Contact forces on a line: energy bounds for AABBC with masses 1 : 4 : 1

Particles on a continuous line, at zero total momentum, have H = Σpᵢ²/2mᵢ − Σgᵢⱼ δ(xᵢ − xⱼ), with ħ = 1, masses m_A = 1, m_B = 4 and m_C = 1, and couplings g_AA = 2, g_AB = 4, g_AC = 0, g_BB = 1 and g_BC = 3. Like particles are bosons. Bound the bottom E of the spectrum of AABBC, and test its stability.

Bounds given as decimals are rounded outwards (lower ones down, upper ones up), and decimal values of ε down. Percentages come from the printed numbers.

Pairs. If the kinetic energy is shared out as Σaᵢⱼpᵢⱼ², with pᵢⱼ conjugate to xᵢ − xⱼ, each attractive pair contributes at least −g²/4a. With μ the reduced mass, the naive a = 1/(8μ) drops the pairs' overall motion, and Hall and Post's a = (mᵢ + mⱼ)/(2μΣm) does not. Their optimized version also mixes spectators' momenta into each pᵢⱼ (particles are numbered alphabetically). Percentages are gaps to the best upper bound, relative to its size.
The attractive pairs AA, AB, BB and BC get a = (1/4, 5/32, 1/16, 5/32) and E ≥ −4 + 4 × (−128/5) − 4 + 2 × (−72/5) = −696/5 (149%), or a = (2/11, 25/88, 2/11, 25/88) and E ≥ −11/2 + 4 × (−352/25) − 11/8 + 2 × (−198/25) ≥ −79.04 (41%). With p₁₂ = (p₁ − p₂)/2, p₁₃ = (p₁ − p₃)/2 − (7/29)p₂ − (5/29)p₄ − (8/29)p₅, p₃₄ = (p₃ − p₄)/2 and p₃₅ = (p₃ − p₅)/2 + (35/96)(p₁ + p₂) + (29/96)p₄, the shares can be a = (0.20961, 0.35933, 0.068930, 0.34238), rounded down, and E ≥ −66.07 (18%).

Orderings. Cut space into the orderings of the particles, and split each contact's g into shares y and y′ for the two orderings that meet there. In one ordering, give the particles numbers u that step up by y from left to right. Completing the squares |∂ᵢΨ + 2mᵢuᵢΨ|², with Σmu shifted to 0, absorbs those shares and leaves the energy ε = −2[Σmu² − (Σmu)²/Σm], so E ≥ min ε. One choice is y = g/2. Another is Barta's, 2mᵢuᵢ = −∂ᵢ ln ψ for ψ = exp(−Σκᵢⱼ|xᵢ − xⱼ|) with κ = μg, and then ε is ψ's local energy. Mirror images are counted together.
Here κ = 1 (AA), 16/5 (AB), 0 (AC), 2 (BB) and 12/5 (BC).
ordering | ε for y = g/2 | 2mu from ψ | its ε
AABBC | −394/11 | −37/5, −27/5, 2, 6, 24/5 | −1462/25
AABCB | −983/11 | −37/5, −27/5, 2, 0, 54/5 | −1426/25
AACBB | −234/11 | −37/5, −27/5, −24/5, 34/5, 54/5 | −1846/25
ABABC | −1325/11 | −37/5, −22/5, 1, 6, 24/5 | −1158/25
ABACB | −830/11 | −37/5, −22/5, 1, 0, 54/5 | −1122/25
ABBAC | −335/11 | −37/5, −22/5, −2/5, 37/5, 24/5 | −1718/25
ABBCA | −254/11 | −37/5, −22/5, −2/5, 24/5, 37/5 | −1718/25
ABCAB | −815/11 | −37/5, −22/5, 0, 1, 54/5 | −1122/25
ABCBA | −85 | −37/5, −22/5, 0, 22/5, 37/5 | −298/5
ACABB | −254/11 | −37/5, −24/5, −27/5, 34/5, 54/5 | −1846/25
ACBAB | −1145/11 | −37/5, −24/5, 2/5, 1, 54/5 | −54
BAABC | −1431/11 | −54/5, −1, 1, 6, 24/5 | −158/5
BAACB | −914/11 | −54/5, −1, 1, 0, 54/5 | −754/25
BABAC | −1280/11 | −54/5, −1, −2/5, 37/5, 24/5 | −54
BACAB | −64 | −54/5, −1, 0, 1, 54/5 | −754/25
BBAAC | −434/11 | −54/5, −34/5, 27/5, 37/5, 24/5 | −1846/25
Halving is limited by BAABC, where u = (0, 2, 3, 5, 13/2) and E ≥ −2[621/4 − (63/2)²/11] = −1431/11 (133%). Barta's choice is limited by AACBB, and gives E ≥ −1846/25 (32%).

Best shares. Maximizing min ε, with y + y′ ≥ g at each contact, is a convex problem, whose solution is rounded here. The last column compares its multipliers with the orderings' probabilities in the best one-term trial state, each rounded so that they add up to 1.
ordering | y | ε | probability
AABBC | 1, 2.84, 0.5, 1.74 | −56.58 | 0.125 / 0.131
AABCB | 1, 2.46, 0.34, 1.26 | −56.64 | 0.051 / 0.053
AACBB | 1, 0.38, 2.66, 0.5 | −56.39 | 0.042 / 0.037
ABABC | 2.82, 1.16, 0.8, 1.48 | −56.17 | 0.108 / 0.121
ABACB | 2.55, 1.54, −0.37, 1.52 | −56.70 | 0.041 / 0.049
ABBAC | 3.01, 0.5, 3.2, −1.02 | −56.63 | 0.139 / 0.121
ABBCA | 2.93, 0.5, 2.23, 1.02 | −56.61 | 0.094 / 0.083
ABCAB | 2.54, 0.99, 0.37, 1.34 | −56.42 | 0.039 / 0.045
ABCBA | 2.66, 0.77, 0.77, 2.66 | −56.55 | 0.039 / 0.038
ACABB | 1.17, −0.38, 3.13, 0.5 | −56.39 | 0.046 / 0.037
ACBAB | 1.08, 2.01, 0.87, 1.07 | −56.54 | 0.050 / 0.048
BAABC | 1.18, 1, 1, 1.32 | −56.69 | 0.054 / 0.071
BAACB | 1.45, 1, −0.41, 1.68 | −56.43 | 0.019 / 0.028
BABAC | 0.99, 1.01, 3, −1.08 | −56.38 | 0.074 / 0.071
BACAB | 1.46, 0.41, 0.41, 1.46 | −56.63 | 0.009 / 0.013
BBAAC | 0.5, 2.99, 1, −1.17 | −56.57 | 0.070 / 0.054
So E ≥ −56.70, and with six decimals in y, E ≥ −56.51 (1.0%, 0.1 s).

Upper bounds. The state exp(−Σ c × gap between neighbours) is continuous if each rate c depends only on the two groups that the gap separates, and an ordering then has weight Π1/c, as does its mirror image.
Barta's ψ has c = 37/5 (A|ABBC), 54/5 (B|AABC), 24/5 (C|AABB), 64/5 (AA|BBC), 59/5 (AB|ABC), 61/5 (AC|ABB), 88/5 (BB|AAC) and 54/5 (BC|AAB), and the weighted mean of its ε gives E ≤ −54.68. Rates (7, 12, 4.8, 12, 13, 12, 17, 12) give −55.52, and a sum of six such terms gives −55.94 (12 s).

Result. The same method bounds the fragments, whose energies are the break-up thresholds. For the whole cluster, −56.51 ≤ E ≤ −55.94. The thresholds obey E(AABB) ≥ −44.40, E(ABBC) ≥ −30.22, E(AABC) ≥ −20.69 and E(AAB) + E(BC) ≥ −20.52, and the rest are no lower than the last, so AABBC is stable by at least 11.